³⁶Cl in the s1/2–d3/2 shell model with pairing and quadrupole forces, spin 2

³⁶Cl is modelled as three protons and five neutrons outside an inert ²⁸Si core, in the finite basis of the orbits 1s1/2 and 0d3/2 at ε = 0 and 1.3 MeV. They interact only through isovector pairing of time-reversed states, with G = 0.6 MeV (so that a J = 0 pair in one orbit gains (j + ½)G), and the force −0.25 MeV·(r₁r₂/b²)² P₂(cos θ₁₂) between distinct nucleons, for oscillator orbitals of length b. Bound E, the lowest of the 9 levels with spin I = 2.

After allowing for any numerical error, bounds are rounded outwards (lower ones down, upper ones up). Gaps come from the printed numbers.

Diagonal elements of the interaction V, in MeV:
s1/2–s1/2, J = 0, 1: −0.60, 0
s1/2–d3/2, J = 1, 2: −0.50, −0.10 (T = 0) and 0.50, 0.10 (T = 1)
d3/2–d3/2, J = 0…3: −1.81, −0.12, 0.37, −0.12
Between J = 0 pairs in s1/2, d3/2, V ≈ [−0.60, −1.56; −1.56, −1.81].

Average over all determinants of protons (s1/2)² (d3/2)¹, neutrons (s1/2)² (d3/2)³. Pair counts times means of the unrounded V, isospin 0 then 1, are 3·0 + 3·(−0.600) for s1/2–s1/2, 4·(−0.250) + 12·0.250 for s1/2–d3/2 and 1.875·(−0.122) + 4.125·0.004 for d3/2–d3/2. With Σε = 5.2, this centroid, taken without regard to spin, is 5.19.

H is the sum over 28 pairs of V + (ε₁ + ε₂)/7, whose lowest eigenvalues, with their (J, T), are at least −2.633 (0, 1), −0.828 (1, 0), −0.047 (1, 0) and 0.085 (2, 0). So E ≥ 28·(−2.633) ≥ −73.73. By Yang's bound one pair state holds at most 8·6/(2·12) = 2 pairs, so filling the multiplets gives E ≥ 6·(−2.633) + 6·(−0.828) + 6·(−0.047) + 10·0.085 ≥ −20.20.

Minimizing ⟨H⟩ over two-body density matrices that obey necessary conditions gives a lower bound. Coupled to good angular momentum, the matrix has 15 entries, with ⟨I²⟩ = 6 (which fixes the spin only on average) and ⟨T²⟩ ≥ 2. D, Q and G require ⟨O†O⟩ ≥ 0 for O = aa, a†a† and a†a, and T1 and T2 require ⟨O†O + OO†⟩ ≥ 0 for a†a†a† and a†a†a, in blocks labelled by the rank and isospin of O. Where a row's optimum clearly violates a block not yet imposed, one is named. The last row gives up isospin averaging, to fix exactly Z = 3 valence protons.
conditions | blocks, largest size | E ≥ | gap | violated eigenvalue | time
D | 6, 3 | −36.37 | 2708% | G(1, 0): −5.7 | 20 ms
DQ | 12, 3 | −2.21 | 400% | G(1, 0): −0.42 | 20 ms
DG | 14, 4 | 0.96 | 186% | Q(1, 0): −0.15 | 30 ms
DQG | 20, 4 | 1.51 | 149% | T2(3/2, 1/2): −0.15 | 30 ms
+T1 | 27, 5 | 1.72 | 134% | T2(3/2, 1/2): −0.13 | 40 ms
+T2 | 36, 17 | 2.36 | 91% | – | 80 ms
+sharp Z | 40, 33 | 3.44 | 18% | – | 0.2 s
From above, diagonalization (15 states, 10 ms) gives 3.71. So 3.44 ≤ E ≤ 3.71 MeV, with the lower bound from the +sharp Z row, whose own certificate isn't printed. Gaps to that upper bound are shares of 1.48 MeV, the trial state's gain below the centroid.

In the trial state, the DQG certificate's squares make up its gap of 2.20 MeV (G 86%, Q 14%). Of its 8 G blocks, these matter most. Listed, from unrounded values, are the lowest eigenvalue at the DQ optimum, the MeV lost if the block is dropped, its squares' value in the trial state, and the main transitions in its leading square.
block | eigenvalue | loss | value | transitions
(1, 0) | −0.42 | 1.3 | 0.55 | 60% d3/2→s1/2, 19% s1/2→s1/2, 16% s1/2→d3/2
(3, 0) | −0.08 | 0.35 | 1.15 | 100% d3/2→d3/2
(2, 0) | −0.26 | 0.17 | 0.17 | 79% d3/2→s1/2, 21% s1/2→d3/2

The orbits' occupations (uncertified), and the number of pairs in the fullest J = 0 isotriplet:
optimum | s1/2 | d3/2 | pairs
DQ | 2.81 | 5.19 | 4.24
DQG | 3.50 | 4.50 | 2.89
+T1 | 3.14 | 4.86 | 2.84
+T2 | 3.53 | 4.47 | 2.68
diagonalization | 3.70 | 4.30 | 2.74

The lowest level of each of these spins, with the same H, has these two lower bounds and upper bound:
I | DQG | +T2, proton number fixed exactly | E ≤
0 | 0.47 | 3.82 | 4.42
1 | 0.81 | 3.09 | 4.41
2 | 1.51 | 3.44 | 3.71
3 | 3.33 | 4.88 | 5.02
4 | 6.43 | 7.47 | 7.49
These figures can't order I = 1 against I = 2. Above the I = 2 level, I = 0 lies at 0.11 to 0.98, I = 3 lies at 1.17 to 1.58 and I = 4 lies at 3.76 to 4.05 MeV.